Temple and Schur bounds for Ni₃Cu₂ as an edge-capped square

Sites 1, 2 are Cu²⁺ (s = 1/2); sites 3, 4, 5 are Ni²⁺ (s = 1). H = Σ J Sᵢ·Sⱼ over 6 bonds (model values, cm⁻¹):
J = 60 on 1–4, 1–5
J = 50 on 2–3
J = 40 on 2–5
J = −10 on 1–2
J = 4 on 3–4
Bound E(S), the lowest energy of total spin S, and find the ground state's spin.

Bounds are rounded outwards (lower ones down, upper ones up), and the squared elements w and the terms of Schur's sum are rounded up. Errors and differences come from the printed numbers.

With S(…) summing spins, H is H₀ = 60 S₁·S(4,5) + 50 S₂·S₃ plus V = −10 S₁·S₂ + 40 S₂·S₅ + 4 S₃·S₄. If S(4,5), S(1,4,5) and S(2,3) have spins a, b and c, H₀ has Kambe's levels ε = −30 a(a+1) + 30 b(b+1) + 25 c(c+1) − 91.25. Piece by piece,
  −10 S₁·S₂ ≥ −10×(1/2)×(1/2) = −2.5
  40 S₂·S₅ ≥ −40×(1/2)×(1 + 1) = −40
  4 S₃·S₄ ≥ −4×1×(1 + 1) = −8
So V ≥ −2.5 − 40 − 8 = −50.5.

By Weyl, a sector's nth level is at least its nth ε − 50.5; ρ is this bound for n = 2. Its first Kambe state has ⟨H⟩ = η ≥ E, where each bond of V adds J × projection factors × the dot product of the groups it joins. V's squared elements w to other states follow from 6j symbols, and only nonzero ones are listed. Temple gives E ≥ η − Σw/(ρ − η) if η < ρ. The Schur complement gives E ≥ L if L < ρ and Σ w/(ε − 50.5 − L) ≤ η − L.

S = 2, 8 multiplets: (a, b, c) = (2, 3/2, 1/2) at ε = −140, (2, 3/2, 3/2) at −65, (1, 1/2, 3/2) at −35, (1, 3/2, 1/2) at −20, …
  η = −140 − 10×(−1/5)×(−1/3)×(3/4) + 40×(−1/3)×(3/5)×(3/4) + 4×(4/3)×(3/5)×(3/4) = −144.1, and ρ = −115.5.
  To (2, 3/2, 3/2) at −65: w = (−10 − 3×40 + 3×4)²×1/25 = 556.96
  To (1, 1/2, 3/2) at −35: w = (40 + 4)²×5/36 < 268.89
  To (1, 3/2, 1/2) at −20: w = (40 + 4×4)²×1/720 < 4.3556
  To (2, 5/2, 1/2) at 10: w = (−2×10 − 40 + 4×4)²×1/150 < 12.907
  To (1, 3/2, 3/2) at 55: w = (40 + 4)²×1/45 < 43.023
  To (2, 5/2, 3/2) at 85: w = (−2×10 − 40 + 4)²×7/300 < 73.174
  Temple: E ≥ −144.1 − 959.3096/28.6 ≥ −177.7.
  Schur: L = −160.8 works, as 556.96/45.3 + 268.89/75.3 + 4.3556/90.3 + 12.907/120.3 + 43.023/165.3 + 73.174/195.3 ≤ 12.295 + 3.571 + 0.049 + 0.108 + 0.261 + 0.375 = 16.659 ≤ 16.7.

S = 1, 9 multiplets: (a, b, c) = (2, 3/2, 1/2) at ε = −140, (1, 1/2, 1/2) at −110, (2, 3/2, 3/2) at −65, (0, 1/2, 1/2) at −50, …
  η = −140 − 10×(−1/5)×(−1/3)×(−5/4) + 40×(−1/3)×(3/5)×(−5/4) + 4×(4/3)×(3/5)×(−5/4) = −799/6, between −133.17 and −133.16, and ρ = −160.5.
  To (1, 1/2, 1/2) at −110: w = (40 + 4×4)²×5/162 < 96.8
  To (2, 3/2, 3/2) at −65: w = (−10 − 3×40 + 3×4)²×1/45 < 309.5
  To (1, 1/2, 3/2) at −35: w = (40 + 4)²×5/324 < 29.88
  To (1, 3/2, 1/2) at −20: w = (40 + 4×4)²×5/1296 < 12.1
  To (1, 3/2, 3/2) at 55: w = (40 + 4)²×1/81 < 23.91
  To (2, 5/2, 3/2) at 85: w = (−2×10 − 40 + 4)²×1/20 = 156.8
  Temple fails, as η ≥ ρ.
  Schur: L = −164.6 works, as 96.8/4.1 + 309.5/49.1 + 29.88/79.1 + 12.1/94.1 + 23.91/169.1 + 156.8/199.1 ≤ 23.61 + 6.31 + 0.38 + 0.13 + 0.15 + 0.79 = 31.37 ≤ 31.43.

S = 0, 4 multiplets: (a, b, c) = (1, 1/2, 1/2) at ε = −110, (2, 3/2, 3/2) at −65, (0, 1/2, 1/2) at −50, (1, 3/2, 3/2) at 55.
  η = −110 − 10×(−1/3)×(−1/3)×(−3/4) + 40×(−1/3)×(2/3)×(−3/4) + 4×(4/3)×(2/3)×(−3/4) = −631/6, between −105.17 and −105.16, and ρ = −115.5.
  To (2, 3/2, 3/2) at −65: w = (40 + 4)²×5/18 < 537.8
  To (0, 1/2, 1/2) at −50: w = (40 + 4×4)²×1/18 < 174.3
  To (1, 3/2, 3/2) at 55: w = (−2×10 − 40 + 4)²×1/18 < 174.3
  Temple fails, as η ≥ ρ.
  Schur: L = −136.7 works, as 537.8/21.2 + 174.3/36.2 + 174.3/141.2 ≤ 25.37 + 4.82 + 1.24 = 31.43 ≤ 31.53.

Diagonalization certifies −154.393 ≤ E(2) ≤ −154.392. Errors from that upper end, relative to η − E ≈ −144.1 + 154.392 = 10.292, with Schur and Ritz keeping the lowest Kambe states exactly:
  Weyl: ≥ −190.5 (351%)
  Temple: ≥ −177.7 (226%)
  1 state: ≥ −160.8 (62%), ≤ −144.1 (100%)
  2 states: ≥ −157.0 (25%), ≤ −151.1 (32%)
  3 states: ≥ −154.478 (0.84%), ≤ −154.07 (3.1%)
  5 states: ≥ −154.441 (0.48%), ≤ −154.13 (2.5%)
  7 states: ≥ −154.414 (0.21%), ≤ −154.26 (1.3%)
Second-order perturbation theory, −144.1 − 556.96/75 − 268.89/105 − 4.3556/120 − 12.907/150 − 43.023/195 − 73.174/225 ≈ −154.76, is too low by 3.6% of η − E.

For other spins Weyl gives E(3) ≥ −115.5 from (2, 3/2, 3/2), E(4) ≥ 34.5 from (2, 5/2, 3/2). That leaves S = 1 and 2 open. With every sector diagonalized, E(2) ≤ −154.392 and any other spin has E ≥ −147.8, so 2 is lowest, by at least 6.592 cm⁻¹.